Four particles with an exponential well in one dimension: the lowest level of each permutation symmetry

Four particles of equal mass move in the one-dimensional continuum at zero total momentum, with H = Σpᵢ²/2m + Σv(rᵢⱼ) over 6 pairs and v(r) = −12 exp(−r). Units are ħ = m = 1. Functions of their positions are sorted by Young diagrams, from the symmetric [4] to the antisymmetric [1,1,1,1]. Bound the bottom E of the spectrum for each diagram. Which orderings follow?

Bounds and ranges are rounded outwards (lower ends down, upper ends up). Gaps come from the printed numbers.

Pairs. At zero total momentum H is the sum over pairs of ap² + v with a = 2/4 (Hall–Post), so an even pair is above that operator's lowest even level, and an odd pair above its lowest odd one (0 if there is none). These are at least −8.285 and −4.323. On average, even pairs outnumber odd ones by the diagram's content, Σ(column − row).
Stars. H is also half the sum, over each choice of a central particle, of the others moving independently around it in ap² + v with a = 1/3 (Lévy-Leblond). They must fill its levels as if each column of the diagram were one kind of fermion. Let Fₙ be the sum of the lowest n, and F′ₙ the same for particles that must vanish at the centre, which see each odd level twice. A column of length n then contributes [(4 − n)Fₙ + nF′ₙ₋₁]/2. The lowest states are at or above −8.699, −5.073, −3.225 and −1.867.
diagram | content | even, odd pairs | pairs: E ≥ | star sum | stars: E ≥
[4] | 6 | 6, 0 | −49.71 | 6 F₁ | −52.20
[3,1] | 2 | 4, 2 | −41.79 | F₂ + F′₁ + 3 F₁ | −44.95
[2,2] | 0 | 3, 3 | −37.83 | 2 F₂ + 2 F′₁ | −37.69
[2,1,1] | −2 | 2, 4 | −33.87 | 0.5 F₃ + 1.5 F′₂ + 1.5 F₁ | −36.77
[1,1,1,1] | −6 | 0, 6 | −25.94 | 2 F′₃ | −24.03
Stars beat pairs for [2,2] and [1,1,1,1].

Upper bounds come from one determinant for each column, a product that has exactly that symmetry because the columns fill nested sets of oscillator orbitals, the lowest being exp(−r²/2s). With Q quanta, their internal kinetic energy is (Q + 1.5)/2s, and their potential energy is a sum of Talmi integrals Iₖ, the means of v in the densities r²ᵏ exp(−r²/2s). As v is concave in r², any tangent α + λr² lies above it, and that solvable problem bounds E from the same side (envelope theory). The gap to the best lower bound is relative to the size of the lower bound.
diagram | Q | ⟨V⟩ | s | E ≤ | envelope: E ≤ | gap
[4] | 0 | 6I₀ | 0.115 | −49.49 | −45.01 | 0.44%
[3,1] | 1 | 4I₀ + 2I₁ | 0.149 | −41.17 | −35.62 | 1.5%
[2,2] | 2 | (11/4)I₀ + (5/2)I₁ + (3/4)I₂ | 0.18 | −34.17 | −28.18 | 9.3%
[2,1,1] | 3 | (15/8)I₀ + (33/8)I₁ − (15/8)I₂ + (15/8)I₃ | 0.215 | −28.81 | −22.03 | 15%
[1,1,1,1] | 6 | (475/64)I₁ − (159/16)I₂ + (465/32)I₃ − (175/16)I₄ + (315/64)I₅ | 0.329 | −15.80 | −8.66 | 34%

What follows. The bounds order 10 of the 10 pairs of diagrams, through chains of these steps: [4] is below [3,1]; [3,1] is below [2,2]; [2,2] is below [2,1,1]; [2,1,1] is below [1,1,1,1]. The step from [4] to [3,1] costs between 7.70 and 8.54.